Power iteration with two-sided bounds for the spin-3/2 XXZ model on a tetrahedron

The bonds ⟨ij⟩ are 1–2, 1–3, 1–4, 2–3, 2–4, 3–4. H = Σ J [Δ SᵢᶻSⱼᶻ − SᵢˣSⱼˣ − SᵢʸSⱼʸ], in the sector whose total Sᶻ is N below its maximum. Enclose the lowest eigenvalue E₀ for
  (a) N = 5; J = 4; Δ = −1/2
  (b) N = 5; J = 4; Δ = 0
  (c) N = 5; J = 4; Δ = 1/2

Bounds are rounded outwards (lower ones down, upper ones up). Percentages come from the rounded numbers as printed.

(a) Label each site by its number m of steps down from Sᶻ = 3/2, and write each coefficient as ψ times the root of the product of the binomial coefficients C(3, m). No off-diagonal element is positive, so by Perron–Frobenius some ground state is nonnegative and has every symmetry. Up to the site permutations (1 2 3 4) and (1 2), the amplitudes (with their weights) are ψ₁ on 3200 (36), ψ₂ on 3110 (108), ψ₃ on 2210 (324), ψ₄ on 2111 (324). The weight w counts the configurations that share an amplitude, times that product. H is symmetric for the squared norm Σ wψ², and ⟨H⟩ = Σ wψ(Hψ)/Σ wψ². On the amplitudes, H acts as
  (Hψ)₁ = −24ψ₂ − 36ψ₃
  (Hψ)₂ = −8ψ₁ − 8ψ₂ − 24ψ₃ − 18ψ₄
  (Hψ)₃ = −4ψ₁ − 8ψ₂ − 20ψ₃ − 24ψ₄
  (Hψ)₄ = −6ψ₂ − 24ψ₃ − 24ψ₄

For any positive ψ, E₀ lies between the least and the greatest ratio Hψ/ψ (Collatz–Wielandt), taken entry by entry. A well-chosen constant minus H amplifies the ground state. Apply −6 − H repeatedly, removing common factors. Each row gives valid bounds, rounded outwards, with the first entry that sets each, and the best are kept:
ψ | Hψ | least ratio | greatest ratio
(1, 1, 1, 1) | (−60, −58, −56, −54) | −60.0000 (ψ₁) | −54.0000 (ψ₄)
(27, 26, 25, 24) | (−1524, −1456, −1392, −1332) | −56.4445 (ψ₁) | −55.5000 (ψ₄)
(681, 650, 621, 594) | (−37956, −36244, −34600, −33060) | −55.7600 (ψ₂) | −55.6565 (ψ₄)
The last ψ has ⟨H⟩ = −16799111856/301591944 ≤ −55.7014.

Hence −55.76 ≤ E₀ ≤ −55.7014, a gap of 0.11% of the trial energy's depth below the best unsymmetrized configuration (at 0). Numerically (uncertified) E₀ ≈ −55.7015, so the lower bound has over 99% of the slack.

(b) Now
  (Hψ)₁ = −6ψ₁ − 24ψ₂ − 36ψ₃
  (Hψ)₂ = −8ψ₁ − 12ψ₂ − 24ψ₃ − 18ψ₄
  (Hψ)₃ = −4ψ₁ − 8ψ₂ − 22ψ₃ − 24ψ₄
  (Hψ)₄ = −6ψ₂ − 24ψ₃ − 24ψ₄

Apply −8 − H repeatedly:
ψ | Hψ | least ratio | greatest ratio
(1, 1, 1, 1) | (−66, −62, −58, −54) | −66.0000 (ψ₁) | −54.0000 (ψ₄)
(29, 27, 25, 23) | (−1722, −1570, −1434, −1314) | −59.3794 (ψ₁) | −57.1304 (ψ₄)
(745, 677, 617, 565) | (−42930, −39062, −35530, −32430) | −57.6987 (ψ₂) | −57.3982 (ψ₄)
The last ψ has ⟨H⟩ = −17046806832/296252568 ≤ −57.5414.

Hence −57.6987 ≤ E₀ ≤ −57.5414, a gap of 0.27% of the trial energy's depth below the best unsymmetrized configuration (at 0). Numerically E₀ ≈ −57.5417, so the lower bound has over 99% of the slack.

(c) Now
  (Hψ)₁ = −12ψ₁ − 24ψ₂ − 36ψ₃
  (Hψ)₂ = −8ψ₁ − 16ψ₂ − 24ψ₃ − 18ψ₄
  (Hψ)₃ = −4ψ₁ − 8ψ₂ − 24ψ₃ − 24ψ₄
  (Hψ)₄ = −6ψ₂ − 24ψ₃ − 24ψ₄

Apply −10 − H repeatedly:
ψ | Hψ | least ratio | greatest ratio
(1, 1, 1, 1) | (−72, −66, −60, −54) | −72.0000 (ψ₁) | −54.0000 (ψ₄)
(31, 28, 25, 22) | (−1944, −1692, −1476, −1296) | −62.7097 (ψ₁) | −58.9090 (ψ₄)
(817, 706, 613, 538) | (−48816, −42228, −36540, −31860) | −59.8131 (ψ₂) | −59.2193 (ψ₄)
The last ψ has ⟨H⟩ = −17466439536/293389704 ≤ −59.5332.

Hence −59.8131 ≤ E₀ ≤ −59.5332, a gap of 0.52% of the trial energy's depth below the best unsymmetrized configuration (at −6). Numerically E₀ ≈ −59.5344, so the lower bound has over 99% of the slack.